Boundary terms in a cluster bound for the infinite-U Hubbard model on a chain with triangles and five sites per cell at n = 3/5

Spin-½ electrons move on an infinite one-dimensional lattice with sites A, B, C, D and E in each cell, and the operators c are projected so that no site is doubly occupied. Each cell's bonds, with the far end's cell offset in brackets, are of three types:
  α: A–B, A–C, B–D, B–E, C–D, C–E
  β: B–C
  γ: C–B(1)
Coordination numbers are 2 for A, D and E, and 5 for B and C.

  H = −Σ_bonds t T_ij,

with T_ij = Σ_σ (c†_iσ c_jσ + h.c.) and n_i = n_i↑ + n_i↓. Here t = −1. There are n = 3/5 electrons per site, or 3 per cell, and e is the ground-state energy per site.

Take the cluster A0 B0 C0 D0 E0 B1, with sites numbered 1 to 6 in that order. Sites are named by position, so B1 is site B of cell 1. Which equalities between the means of equivalent operators raise its lower bound on e most, once the weights of H's own terms are optimized?

Bounds are rounded outwards (lower ones down, upper ones up). Gaps and percentages come from the printed numbers.

Averaging a ground state over the lattice's symmetries keeps its energy and gives equivalent terms equal means. The equivalent sites are A ~ D ~ E and B ~ C. So if a cluster operator h has the same total coefficient, for each type of term, as one cell of H − μ Σ n_i, then 5e − 3μ = ⟨h⟩, which is at least the lowest level λ of h over all sectors of particle number and Sᶻ. Each bound has its own best μ, and a cluster's means refer to a mixture of the lowest states of h with the right density. The cluster has the bonds α 12 13 24 25 34 35, β 23, γ 36. Equal weights give
  h = (T_12 + T_13 + T_23 + T_24 + T_25 + T_34 + T_35 + T_36) − μ[(n_1 + n_4 + n_5) + (2/3)(n_2 + n_3 + n_6)],
and e ≥ −0.72583 at μ ≈ 0.35. The largest sector has 90 states. Some of the means that should agree are (uncertified)
  T_12 −0.519, T_13 −0.380;
  n_2 0.562, n_3 0.553, n_6 0.399.
The optimized weights, at μ = 0.36, round to
  h = 2.22(T_12 + T_24 + T_25)/3 + 3.78(T_13 + T_34 + T_35)/3 + T_23 + T_36 − 1.08(n_1 + n_4 + n_5)/3 − 0.04 n_2 − 0.4 n_3 − 0.28 n_6.
With 0, 1, 2, … electrons the lowest levels are about 0.00, −2.78, −4.17, −4.651, −4.655, −4.660, −1.80. The proved minimum gives e ≥ [−4.65956 + 0.36 × 3]/5 ≥ −0.71592. A separate certificate, not shown, has less rounded coefficients, and its own minimum over all particle numbers gives −0.71470.

Upper bounds come from trial states. Uncorrelated sites, filled at random, have energy 0. A Fermi sea with one fixed spin direction on each site (a net spin of 0.30 per site) gives e ≤ −0.61985. Matrix-product states of bond dimension 16, 40 and 100 give e ≤ −0.66843, −0.66851 and −0.66852. A gap is the distance from a lower bound to −0.66852, relative to the energy 0.66852 gained over the uncorrelated sites.

If operators F and G are equivalent in the lattice, a multiple of F − G may be added to h, and the best one forces ⟨F⟩ = ⟨G⟩. Below, operators are averaged over the permutations generated by (4 5) and (1 4). We write S_i for the spin at i and S_ij = ½ c†_i σ c_j + h.c. (σ being the Pauli matrices). For the five types of operator whose means disagree most, among simple ones on up to three orbitals, imposing just the most violated relation gives
  S_2·S_13 − S_3·S_12, with mean 0.014: e ≥ −0.71406;
  S_2·S_14 − S_3·S_14, with mean 0.009: e ≥ −0.71381;
  n_3 T_12 − n_2 T_13, with mean 0.008: e ≥ −0.71419;
  n_2 S_1·S_4 − n_3 S_1·S_4, with mean 0.009: e ≥ −0.71386;
  n_1 n_3 n_4 − n_1 n_2 n_4, with mean 0.008: e ≥ −0.71458.
Each step below makes such trials and keeps the best, reoptimizing all coefficients. An arrow is a translation, and ~ another symmetry.
step | F | G | their sites | ⟨F⟩, ⟨G⟩ before | both after | lower bound | its rise as a share of the starting gap
1 | S_2·S_14 | S_3·S_14 | B0 A0 D0 ~ C0 A0 D0 | −0.090, −0.099 | −0.096 | −0.71381 | 1.9%
2 | n_2 S_1·S_4 | n_3 S_1·S_4 | B0 A0 D0 ~ C0 A0 D0 | −0.033, −0.043 | −0.041 | −0.71275 | 2.3%
3 | S_1·S_2 | S_1·S_3 | A0 B0 ~ A0 C0 | −0.029, −0.032 | −0.028 | −0.71269 | 0.1%
4 | n_1 n_3 n_4 | n_1 n_2 n_4 | A0 C0 D0 ~ A0 B0 D0 | 0.163, 0.158 | 0.161 | −0.71264 | 0.1%

At step 2 the largest mismatch, 0.011 between S_1·S_24 and S_1·S_34, would have gained 0.00052, against 0.00106 for the one kept.

Optimizing the weights of H's terms imposes 3 relations and gives −0.71470. Whole families add to that:
family | more relations | lower bound | share of that gap closed
+ n_k S_i·S_j | 3 | −0.71315 | 3.4%
+ S_k·S_ij | 3 | −0.71329 | 3.1%
+ n_k T_ij | 3 | −0.71387 | 1.8%
+ S_i·S_j | 1 | −0.71457 | 0.3%
+ n_k n_i n_j | 1 | −0.71458 | 0.3%
+ n_i n_j | 1 | −0.71460 | 0.2%
+ the families on up to two orbitals together | 2 | −0.71436 | 0.7%
+ the families on up to three orbitals together | 12 | −0.71157 | 6.8%
The single families' largest mismatches at the optimized weights are n_2 S_1·S_4 −0.039 against n_3 S_1·S_4 −0.048; S_2·S_13 0.028 against S_3·S_12 0.014; n_3 T_12 −0.287 against n_2 T_13 −0.295; S_1·S_2 −0.029 against S_1·S_3 −0.035; n_1 n_3 n_4 0.165 against n_1 n_2 n_4 0.157; n_1 n_3 0.298 against n_1 n_2 0.293.
The last row took 0.3 s from a warm start, and the four chosen relations reach 66% of its gain over their starting point.

The gap 0.04305 of the best bound splits among the terms of H by the difference of their uncertified means:
term | coefficient per site | mean in the bound | in the best trial state | part of the gap
T_ij on α bonds | 1.2 | −0.473 | −0.479 | −0.007
T_ij on β bonds | 0.2 | −0.094 | −0.087 | 0.001
T_ij on γ bonds | 0.2 | −0.625 | −0.380 | 0.049

Result: −0.71157 ≤ e ≤ −0.66852, a gap of 6.4%. The lower bound comes from adding the families on up to three orbitals together, by a separate certificate that is not shown. The best mean-field energy found, −0.61985, is too high by 0.04867 to 0.09172.